Effective mass along ∇z from the ground state's density, in a monoclinic lattice with space group P2₁

In the infinite continuum, H = −∇² + (∇²√ρ)/√ρ has ground state √ρ, where

ρ = 1 − 0.15 C₁ + 0.3 C₂ + 0.2 C₃ − 0.7 C₄
C₁ = cos x
C₂ = cos z
C₃ = sin x sin y
C₄ = cos y sin z

The coordinates are the phases of the reciprocal basis vectors, in which ∇² = ∂x² + 0.5∂x∂z + 1.25∂y² + 1.5∂z². For small k along ∇z the lowest band is φ|k|². Bound φ = m/m*, which is also a mean-field condensate's superfluid fraction at this density.

Bounds are rounded outwards (lower ones down, upper ones up). Percentages come from the printed numbers.

For periodic u, the state √ρ exp(iκ(z + u)) has energy κ²J, where J = ⟨ρ|∇(z + u)|²⟩ is a mean over the cell. The best u is exact to order κ², so φ = min J/1.5. Subdividing the cell proves 0.08 ≤ ρ ≤ 1.92, so φ ≥ 0.08. By Cauchy–Schwarz, any conserved current also gives a lower bound. A uniform one gives φ ≥ 1/⟨1/ρ⟩ ≥ 0.73. At fixed z, ρ averages to 1 + 0.3 cos z, so the best u(z) gives the harmonic mean of that, φ ≤ 0.96.

Any u has a residual r = ∇·ρ∇(z + u), and correcting it would lower J by exactly ⟨r (−∇·ρ∇)⁻¹ r⟩. Replacing ρ there by its extremes puts the minimum between J − R/0.08 and J − R/1.92, where R = ⟨r (−∇²)⁻¹ r⟩. These 20 waves are needed, with −∇²f = tf:

wave | t | mean square
f₁ = sin x | 1 | 1/2
f₂ = sin z | 1.5 | 1/2
f₃ = cos x sin y | 2.25 | 1/4
f₄ = cos y cos z | 2.75 | 1/4
f₅ = cos y | 1.25 | 1/2
f₆ = sin y | 1.25 | 1/2
f₇ = sin(x − z) | 2 | 1/2
f₈ = sin(x + z) | 3 | 1/2
f₉ = cos(x − z) cos y | 3.25 | 1/4
f₁₀ = cos(x − z) sin y | 3.25 | 1/4
f₁₁ = sin 2x | 4 | 1/2
f₁₂ = cos(x + z) cos y | 4.25 | 1/4
f₁₃ = cos(x + z) sin y | 4.25 | 1/4
f₁₄ = cos 2x sin y | 5.25 | 1/4
f₁₅ = sin 2z | 6 | 1/2
f₁₆ = sin(x − z) sin 2y | 7 | 1/4
f₁₇ = cos y cos 2z | 7.25 | 1/4
f₁₈ = sin(x + z) sin 2y | 8 | 1/4
f₁₉ = sin 2x cos 2y | 9 | 1/4
f₂₀ = cos 2y sin 2z | 11 | 1/4

∇z·∇C₁ = −0.25 f₁, ∇z·∇C₂ = −1.5 f₂, ∇z·∇C₃ = 0.25 f₃ and ∇z·∇C₄ = 1.5 f₄. So u = 0 has r = 0.0375 f₁ − 0.45 f₂ + 0.05 f₃ − 1.05 f₄ and R = 0.0375²×(1/2)/1 + 0.45²×(1/2)/1.5 + 0.05²×(1/4)/2.25 + 1.05²×(1/4)/2.75 ≈ 0.1687, giving −0.41 ≤ φ ≤ 0.95, which gains nothing from below. Next vary u in f₁, f₂, f₃ and f₄.

−∇·(C₁∇f₁) = f₁₁
−∇·(C₂∇f₁) = (3/8) f₇ + (5/8) f₈
−∇·(C₃∇f₁) = −f₁₄
−∇·(C₄∇f₁) = (3/8) f₉ − (5/8) f₁₂
−∇·(C₁∇f₂) = −(5/8) f₇ + (7/8) f₈
−∇·(C₂∇f₂) = (3/2) f₁₅
−∇·(C₃∇f₂) = (5/8) f₁₀ − (7/8) f₁₃
−∇·(C₄∇f₂) = −(3/2) f₁₇
−∇·(C₁∇f₃) = (5/8) f₆ + (13/8) f₁₄
−∇·(C₂∇f₃) = f₁₀ + (5/4) f₁₃
−∇·(C₃∇f₃) = (1/2) f₁₁ − (9/8) f₁₉
−∇·(C₄∇f₃) = −(13/16) f₁₆ + (15/16) f₁₈
−∇·(C₁∇f₄) = (5/4) f₉ + (3/2) f₁₂
−∇·(C₂∇f₄) = (5/8) f₅ + (17/8) f₁₇
−∇·(C₃∇f₄) = (15/16) f₁₆ + (17/16) f₁₈
−∇·(C₄∇f₄) = (3/4) f₁₅ + (11/8) f₂₀

With coefficients c₁, c₂, c₃ and c₄, J = 1.5 − 0.0375 c₁ + 0.45 c₂ − 0.025 c₃ + 0.525 c₄ + 0.5 c₁² + 0.75 c₂² + 0.5625 c₃² + 0.6875 c₄². Near its minimum, u = 0.04 f₁ − 0.3 f₂ + 0.02 f₃ − 0.38 f₄ has J ≈ 1.331 and
r = −0.0025 f₁ + 0.005 f₃ − 0.005 f₄ + 0.07125 f₅ + 0.001875 f₆ + 0.023625 f₇ − 0.046875 f₈ − 0.06075 f₉ + 0.0315 f₁₀ + 0.004 f₁₁ − 0.103 f₁₂ − 0.06 f₁₃ + 0.012875 f₁₄ − 0.0645 f₁₅ + 0.059875 f₁₆ + 0.55725 f₁₇ + 0.093875 f₁₈ + 0.0045 f₁₉ − 0.36575 f₂₀.
Then R ≈ 0.0183 (its largest parts being 59% from f₁₇, 17% from f₂₀ and 11% from f₅), so 0.73 ≤ φ ≤ 0.89. The best u has the symmetry of ∇z·∇ρ, and all such waves up to a cutoff give:

symmetrized waves in u | J/1.5 ≤ | φ ≥ | φ ≤ | width/(1 − φ) | time
9 with t ≤ 2.75 | 0.89 | 0.74 | 0.89 | 116% | 1 ms
20 with t ≤ 5.75 | 0.89 | 0.75 | 0.88 | 101% | 1 ms
47 with t ≤ 9.25 | 0.876 | 0.830 | 0.875 | 35% | 6 ms
104 with t ≤ 16.75 | 0.873 | 0.860 | 0.872 | 9.3% | 7 ms
234 with t ≤ 28 | 0.8710 | 0.8690 | 0.8709 | 1.5% | 10 ms
469 with t ≤ 45 | 0.87069 | 0.87027 | 0.87067 | 0.31% | 39 ms

So 1.14854 ≤ m*/m ≤ 1.14907. The table's percentages take 1 − φ as 0.12933. Second order in ρ − 1 gives 1 − 0.1687/1.5, which is provably too high, by about 13% of 1 − φ. Along ∇x, φ lies in [0.977, 0.978], so that direction is lighter. Along ∇y, φ lies in [0.930, 0.931], so that direction is lighter.

Changing the modulation gives:

ρ | second order | certified φ
1 − 0.075 C₁ + 0.15 C₂ + 0.1 C₃ − 0.35 C₄ | 0.972 | [0.971, 0.972]
1 + 0.3 C₂ + 0.2 C₃ − 0.7 C₄ | 0.888 | [0.873, 0.874]
1 − 0.15 C₁ + 0.2 C₃ − 0.7 C₄ | 0.933 | [0.925, 0.926]
1 − 0.15 C₁ + 0.3 C₂ − 0.7 C₄ | 0.888 | [0.871, 0.872]
1 − 0.15 C₁ + 0.3 C₂ + 0.2 C₃ | 0.954 | [0.952, 0.953]